Bounds on the magnetization curve of the spin-1/2 Heisenberg antiferromagnet on the triangle-decorated square lattice, J = (1, 1/3)

Spins 1/2 sit on the infinite square lattice with an extra site joined to both ends of every bond. Its 2D cell has three sites (A, B1, B2), and A(1,0) is A shifted by (1,0) cells. Each cell's six bonds form two symmetry classes:
class 1, J₁ = 1: A–A(1,0), A–A(0,1) (original bonds, making a connected net)
class 2, J₂ = 1/3: A–B1, A–B1(0,1), A–B2, A–B2(1,0) (making a connected net)
H = Σ J Sᵢ·Sⱼ − h Σ Sᶻᵢ counts each bond once, with ħ = 1. Bound the ground-state energy per site e at every h ≥ 0, and the field h* at which all spins become polarized.

Decimal bounds and ranges are rounded outwards (lower ends down, upper ends up), the cone's coefficient of sin²θ up and its highest h down. Gaps and the trial energy's size come from the rounded bounds.

Let c₁, c₂ be the mean of ⟨S·S⟩ over each class, and m that of ⟨Sᶻ⟩, which by site letter is m = (1/3)m(A) + (2/3)m(B). Then e = (2/3)c₁ + (4/9)c₂ − hm. A piece with total spin T has Tᶻ ≤ T, so any rising line under its levels, plotted against T, is an operator inequality in Tᶻ. Averaged over the piece's symmetry copies, it holds for these means in any state. S₁, S₂, … are a piece's spins as listed, and a sum of spins shares its letter with its quantum number.

The bond A–A(1,0) has levels −3/4, 1/4 at T = 0, 1, so c₁ ≥ max[−3/4, 2m(A) − 3/4].
The bond A–B1 likewise gives c₂ ≥ max[−3/4, m(A) + m(B) − 3/4].
(a) On the four-arm star {A, A(1,0), A(−1,0), A(0,1), A(0,−1)}, K = S₂+S₃+S₄+S₅ and T = S₁+K give S₁·K = (1/2)T(T+1) − (1/2)K(K+1) − 3/8. Its lowest level for each T is −1, −3/2, 1 at T = 1/2, 3/2, 5/2, and Tᶻ averages to 5m(A). So
  4c₁ ≥ max[−3/2, (25/2)m(A) − 21/4].
(b) On the triangle {A, B1, A(0,−1)}, T = S₁+S₂+S₃ gives S₁·S₂ + S₁·S₃ + S₂·S₃ = (1/2)T(T+1) − 9/8. Its lowest level for each T is −3/4, 3/4 at T = 1/2, 3/2, and Tᶻ averages to 2m(A) + m(B). So
  c₁ + 2c₂ ≥ max[−3/4, 3m(A) + (3/2)m(B) − 3/2].

Minimizing e under these, with c₁ ≤ 1/4, c₂ ≤ 1/4, |m(A)| ≤ 1/2 and |m(B)| ≤ 1/2, gives a broken line:
h | optimal c₁, c₂ | optimal m(A), m(B) | e ≥
0 to 2 | −3/8, −3/16 | 0, 1/2 | −1/3 − (1/3)h
2 to 14/3 | −3/8, 3/32 | 3/16, 1/2 | −5/24 − (19/48)h
above 14/3 | 1/4, 1/4 | 1/2, 1/2 | 5/18 − (1/2)h
As e is concave in h, and its slope is at least −1/2, only the corners need proof, each by a positive combination of the inequalities:
  h = 0: e = (4/9)c₁ + (2/9)(c₁ + 2c₂) ≥ −1/6 − 1/6 = −1/3
  h = 2: e = (−m(B)) + (4/9)c₁ + (1/9)(2c₁ + 4c₂ − 6m(A) − 3m(B)) ≥ −1/2 − 1/6 − 1/3 = −1
  h = 14/3: e = (25/9)(−m(B)) + (4/9)(c₁ − 2m(A)) + (1/9)(2c₁ + 4c₂ − 6m(A) − 3m(B)) ≥ −25/18 − 1/3 − 1/3 = −37/18

Trial states give upper bounds. In the cone state the spins have azimuth 0° at A, 100° at B1, 100° at B2, advancing by 160° and 160° per cell along the axes, and one polar angle θ. So e ≤ −0.1759 sin²θ + (5/18) cos²θ − (1/2)h cos θ, which is least at cos θ ≈ 0.5511 h, up to 1.
State 1 has all spins up: c₁ = 1/4, c₂ = 1/4 and m = 1/2, so e ≤ 5/18 − (1/2)h.

The pieces are added one at a time below. Gaps are relative to 0.175, the size of the trial energy at h = 0. The last column is what the inequalities allow once e is at most the trial energy, before that is rounded.
h | e ≥ from bonds | with (a) | with (b) | e ≤ | gap | m over its saturated value
0 | −0.834 | −0.584 | −0.334 | −0.175 (cone) | 91% | ≤ 0.81
1 | −1.000 | −0.750 | −0.667 | −0.313 (cone) | 202% | ≤ 0.96
2 | −1.278 | −1.070 | −1.000 | −0.722 (state 1) | 159% | 0.38 to 1.00
3 | −1.612 | −1.466 | −1.396 | −1.222 (state 1) | 99% | 0.59 to 1.00
4 | −1.945 | −1.862 | −1.792 | −1.722 (state 1) | 40% | 0.72 to 1.00

Above h = 14/3 the lower bound equals the polarized state's energy, so h* ≤ 14/3 < 4.667. The cone is lower than that state up to h = 1.814. Small tilts εu, with u = 1, 0, 0 on A, B1, B2 and reversed with each step along the first or second axis, do better. As Σ(uᵢ − uⱼ)² is 8 and 4 by class, they change a cell's energy by ε²/2 times hΣSᵢuᵢ² − ΣJSᵢSⱼ(uᵢ − uⱼ)² = (1/2)h − 7/3, which is negative for h < 14/3. So h* = 14/3 exactly.